Free energy of the spin-½ Heisenberg antiferromagnet on the square lattice with third neighbours at T = 10

The infinite square lattice with third neighbours has a site at each integer (x,y). Sites that differ by (1,0) or (0,1) share a bond of type 1, and those that differ by (2,0) or (0,2) share a bond of type 2. Each site has Pauli matrices σ = (X, Y, Z), and H is the sum of σᵢ·σⱼ over bonds of type 1 and 2 σᵢ·σⱼ over bonds of type 2. Bound f = −T ln tr e^(−H/T) per site.

Bounds are rounded outwards (lower ones down, upper ones up). Gaps and their scale Δ come from the printed numbers, and Δ is rounded up.

Cover the lattice with copies of a tile of N sites. The product of their Gibbs states gives Nf ≤ −T ln tr e^(−H_tile/T) + ⟨cut bonds⟩ (Gibbs–Bogoliubov). For a lower bound, put bonds related by H's symmetries in one class, and divide each coupling in the tile by the share of its class that the tiles keep. H is then the mean of that tiling's symmetric images, and as f is concave in H, Nf is at least the scaled tile's free energy.

The tile 1 = (0,0), 2 = (0,1), repeated by (1,0) and (0,2), has these levels.
total spin 0: −3
total spin 1: 1
The trace is e^(3/10) + 3e^(−1/10) ≈ 4.06437, and the cut bonds average zero, so f ≤ −7.0112. It lacks a class of bond, and so gives no lower bound.

The tile 1 = (0,−2), 2 = (0,0), 3 = (0,2), repeated by (1,0) and (0,3), has these levels.
total spin 1/2: −8, 0
total spin 3/2: 4
The trace is 2e^(4/5) + 2 + 4e^(−2/5) ≈ 9.1324, so f ≤ −7.3727.

The tile 1 = (0,−1), 2 = (0,0), 3 = (0,1), 4 = (0,2), repeated by (1,0) and (0,4), has these levels.
total spin 0: −7 − 2√7, −7 + 2√7
total spin 1: −5, −1 − 2√2, −1 + 2√2
total spin 2: 7
The trace is e^(1.229) + 3e^(1/2) + 3e^(0.383) + e^(0.171) + 3e^(−0.183) + 5e^(−7/10) ≈ 18.932, so f ≤ −7.3521. Scaling 1–2, 2–3, 3–4 by 8/3 and 1–3, 2–4 by 4 makes the trace e^(4.844) + 3e^(28/15) + 3e^(1.46) + e^(−0.04) + 3e^(−0.93) + 5e^(−12/5) ≈ 161.89, so f ≥ −12.7173.

The tile 1 = (−2,0), 2 = (0,0), 3 = (2,0), 4 = (−2,2), 5 = (0,2), repeated by (5,0) and (2,1), has these levels.
total spin 1/2: the characteristic polynomial has the factor E³ + 26E² + 140E − 136, and the levels are −17.613, −9.224, −6, 0.837, 2
total spin 3/2: the characteristic polynomial has the factor E³ + 2E² − 52E − 40, and the levels are −7.925, −0.756, 2, 6.680
total spin 5/2: 10
With them unrounded, the trace is 2e^(1.76) + 2e^(0.92) + 4e^(0.79) + 2e^(3/5) + 4e^(0.08) + … ≈ 44.474, so f ≤ −7.5898.

These are the bounds from the tiles found to keep the most squared coupling, with times that leave out that search.
N | bonds kept | f ≥ | f ≤ | time
2 | 1 of 8 | – | −7.0112 | <0.01 s
3 | 2 of 12 | – | −7.3727 | <0.01 s
4 | 5 of 16 | −12.7173 | −7.3521 | <0.01 s
5 | 5 of 20 | – | −7.5898 | <0.01 s
6 | 9 of 24 | −10.9561 | −7.4602 | 0.01 s
7 | 8 of 28 | – | −7.6802 | 0.01 s
8 | 14 of 32 | −10.0175 | −7.6784 | 0.03 s
9 | 12 of 36 | – | −7.8021 | 0.03 s
10 | 18 of 40 | −9.8844 | −7.6741 | 0.1 s
11 | 15 of 44 | – | −7.8194 | 0.2 s
12 | 24 of 48 | −9.5454 | −7.7845 | 2 s

Now order the sites by y, then x. Give each a shield, a few earlier sites, and let h be its bonds to earlier sites. By strong subadditivity, f is at least the mean over sites of ⟨h⟩ − T[S(site and shield) − S(shield)]. Each term alone is at least −T ln λmax(R), where R is e^(−h/T) traced over the site.
(0,0) has the earlier neighbours (−1,0), (−2,0), (0,−1), (0,−2), and R has eigenvalues 2.000, 2.086 (×3), 2.099, 2.282 (×3), 2.377 (×3), 2.661 (×5). Its shield then grows by (2,−2), (2,−1).
So −10 ln(2.661) gives f ≥ −9.79. The Markov entropy decomposition instead minimizes that mean over density matrices that agree wherever their images under H's symmetries overlap, with shields grown to k sites. Its gap to the best tiling's f ≤ −7.8194 is given relative to Δ = 1.65, the most that the best lower bound lets f lie below −T ln 2.
k | unknown averages | f ≥ | gap/Δ | time
4 | 17 | −8.8965 | 65% | 0.1 s
5 | 82 | −8.6375 | 50% | 0.6 s
6 | 349 | −8.5757 | 46% | 5 s

These are some uncertified averages in the density matrices that attain those bounds, with a dash where none of them holds the sites.
average | k = 4 | k = 5 | k = 6
⟨XX⟩ on (0,0), (1,0) | −0.086 | −0.100 | −0.088
⟨XX⟩ on (0,0), (2,0) | −0.270 | −0.228 | −0.231
⟨ZZ⟩ on (0,0), (2,−2) | 0.297 | 0.068 | 0.105
⟨ZZ⟩ on (−1,0), (0,−1) | 0.297 | 0.088 | 0.292
⟨ZZ⟩ on (−1,0), (0,−2) | 0.073 | 0.192 | 0.040
⟨ZZ⟩ on (−1,0), (2,−2) | – | −0.157 | −0.076
⟨ZZ⟩ on (−2,0), (2,−2) | – | −0.062 | −0.215

With translations as the only lattice symmetry, k = 5 gives −8.6621. For comparison, the high-temperature series −T ln 2 − 15T⁻¹ − 6T⁻² + (183/2)T⁻³ is no bound. It is set beside the bounds on f here.
T | k = 5 ≥ | tiles ≤ | series
40 | −28.172 | −27.936 | −28.103
20 | −14.739 | −14.295 | −14.617
10 | −8.638 | −7.819 | −8.400
5 | −6.682 | −5.189 | −5.974
5/2 | −6.786 | −4.484 | −2.837